Ground-state bootstrap of three planar rotors with antiferromagnetic coupling

The angles φⱼ have period 2π, and nⱼ = −i ∂/∂φⱼ has no cut-off. H = n₁² + n₂² + 0.5n₃² + V, with
  V = 0.5 cos(φ₁ − φ₃) + 0.5 cos(φ₁ − φ₂) − 6 cos 3φ₁ − 6 cos 3φ₂ − 6 cos 3φ₃.
Bound the ground energy E₀ on both sides.

Bounds are rounded outwards (lower ones down, upper ones up). Gaps and growth factors come from the printed numbers.

The ground state is invariant under (φ₁, φ₂, φ₃) → (−φ₁, −φ₂, −φ₃). For an angle θ, write i[H, θ] = 2κm with [θ, m] = i, and V′ = i[m, V]. The stationarity of m sin tθ is the recursion 2κt⟨m cos tθ m⟩ = ⟨V′ sin tθ⟩ − ½κt³⟨cos tθ⟩. For instance, at t = 1:
  θ = 3φ₁: κ = 9, m = (1/3)n₁, V′ = (−sin(φ₁ − φ₃) − sin(φ₁ − φ₂) + 36 sin 3φ₁)/6
    ⟨m cos θ m⟩ = (36 − 54⟨cos 3φ₁⟩ − ⟨cos(2φ₁ + φ₂)⟩ − ⟨cos(2φ₁ + φ₃)⟩ + ⟨cos(4φ₁ − φ₃)⟩ + ⟨cos(4φ₁ − φ₂)⟩ − 36⟨cos 6φ₁⟩)/216
  θ = φ₁ − φ₃: κ = 1.5, m = (2n₁ − n₃)/3, V′ = (−3 sin(φ₁ − φ₃) − 2 sin(φ₁ − φ₂) + 72 sin 3φ₁ − 36 sin 3φ₃)/6
    ⟨m cos θ m⟩ = (−3 − 9⟨cos(φ₁ − φ₃)⟩ − 2⟨cos(φ₂ − φ₃)⟩ + 72⟨cos(2φ₁ + φ₃)⟩ + 36⟨cos(φ₁ + 2φ₃)⟩ + 3⟨cos(2φ₁ − 2φ₃)⟩ + 2⟨cos(2φ₁ − φ₂ − φ₃)⟩ − 72⟨cos(4φ₁ − φ₃)⟩ − 36⟨cos(φ₁ − 4φ₃)⟩)/36
  θ = φ₁ − φ₂: κ = 2, m = 0.5n₁ − 0.5n₂, V′ = −0.25 sin(φ₁ − φ₃) − 0.5 sin(φ₁ − φ₂) + 9 sin 3φ₁ − 9 sin 3φ₂
    ⟨m cos θ m⟩ = (−2 − 8⟨cos(φ₁ − φ₂)⟩ − ⟨cos(φ₂ − φ₃)⟩ + 36⟨cos(2φ₁ + φ₂)⟩ + 36⟨cos(φ₁ + 2φ₂)⟩ + ⟨cos(2φ₁ − φ₂ − φ₃)⟩ + 2⟨cos(2φ₁ − 2φ₂)⟩ − 36⟨cos(4φ₁ − φ₂)⟩ − 36⟨cos(φ₁ − 4φ₂)⟩)/32

For a real periodic F, H is the local energy ε = (H exp F)/exp F plus a positive form in the operators ∂ⱼ − ∂ⱼF. Take
  F = −0.07 cos(φ₁ − φ₃) − 0.06 cos(φ₁ − φ₂) + 0.43 cos 3φ₁ + 0.44 cos 3φ₂ + 0.67 cos 3φ₃
  ∂₁F = 0.07 sin(φ₁ − φ₃) + 0.06 sin(φ₁ − φ₂) − 1.29 sin 3φ₁
  ∂₂F = −0.06 sin(φ₁ − φ₂) − 1.32 sin 3φ₂
  ∂₃F = −0.07 sin(φ₁ − φ₃) − 2.01 sin 3φ₃
  ε = −2.72055 + 0.395 cos(φ₁ − φ₃) + 0.38 cos(φ₁ − φ₂) − 0.0042 cos(φ₂ − φ₃) − 2.13 cos 3φ₁ + 0.0774 cos(2φ₁ + φ₂) + 0.0903 cos(2φ₁ + φ₃) + 0.0792 cos(φ₁ + 2φ₂) + 0.07035 cos(φ₁ + 2φ₃) − 2.04 cos 3φ₂ − 2.985 cos 3φ₃ + 0.003675 cos(2φ₁ − 2φ₃) + 0.0042 cos(2φ₁ − φ₂ − φ₃) + 0.0036 cos(2φ₁ − 2φ₂) − 0.0903 cos(4φ₁ − φ₃) − 0.0774 cos(4φ₁ − φ₂) − 0.07035 cos(φ₁ − 4φ₃) − 0.0792 cos(φ₁ − 4φ₂) + 0.83205 cos 6φ₁ + 0.8712 cos 6φ₂ + 1.010025 cos 6φ₃
A sum of squares proves ε ≥ −8.3, so E₀ ≥ −8.3.

At level L, an operator O combines products of up to L of V's exponentials, and of up to L − 1 with one nⱼ. Every state has ⟨O†O⟩ ≥ 0, and the ground state is stationary and has ⟨O†[H, O]⟩ ≥ 0 too. The least and greatest ⟨H⟩ that they allow bound E₀, by exactly checked semidefinite duals. The gap is from the lower bound to the best trial energy, relative to the energy gained from V, −E₀ ≈ 6.36.

L | operators | lower, from ⟨O†O⟩ alone | lower | upper | gap | seconds
1 | 14 | −8.66 | −7.94 | none | 0.25 | 0.1
2 | 94 | −6.65 | −6.425 | −2.86 | 0.0097 | 74

Trial states give E₀ ≤ −6.28 (a product state) and E₀ ≤ −6.363 (all |nⱼ| ≤ 13). With constraints left out at level 2:

restriction | lower | distance from the best trial energy grows by
only multiples of one term's angle | −6.50 | ×2.2
no new operator uses 3φ₂ | −6.77 | ×6.6
no new operator uses 3φ₃ | −6.74 | ×6.1

The constraints bound other means too. The last two columns are uncertified.

mean of | certified at level 2, with ⟨H⟩ ≤ the trial energy | an optimum of ⟨O†O⟩ ≥ 0 at level 1 | product state
cos(φ₁ − φ₂) | [−0.52, −0.20] | −0.84 | −0.28
cos(φ₁ − φ₃) | [−0.52, −0.27] | −0.87 | −0.46

Second-order perturbation theory gives −8.15, which is provably too low. The harmonic approximation min V + ½Σω, with min V ≈ −18.510 and ω ≈ 7.36, 10.40, 10.45, gives −4.405, which is provably too high.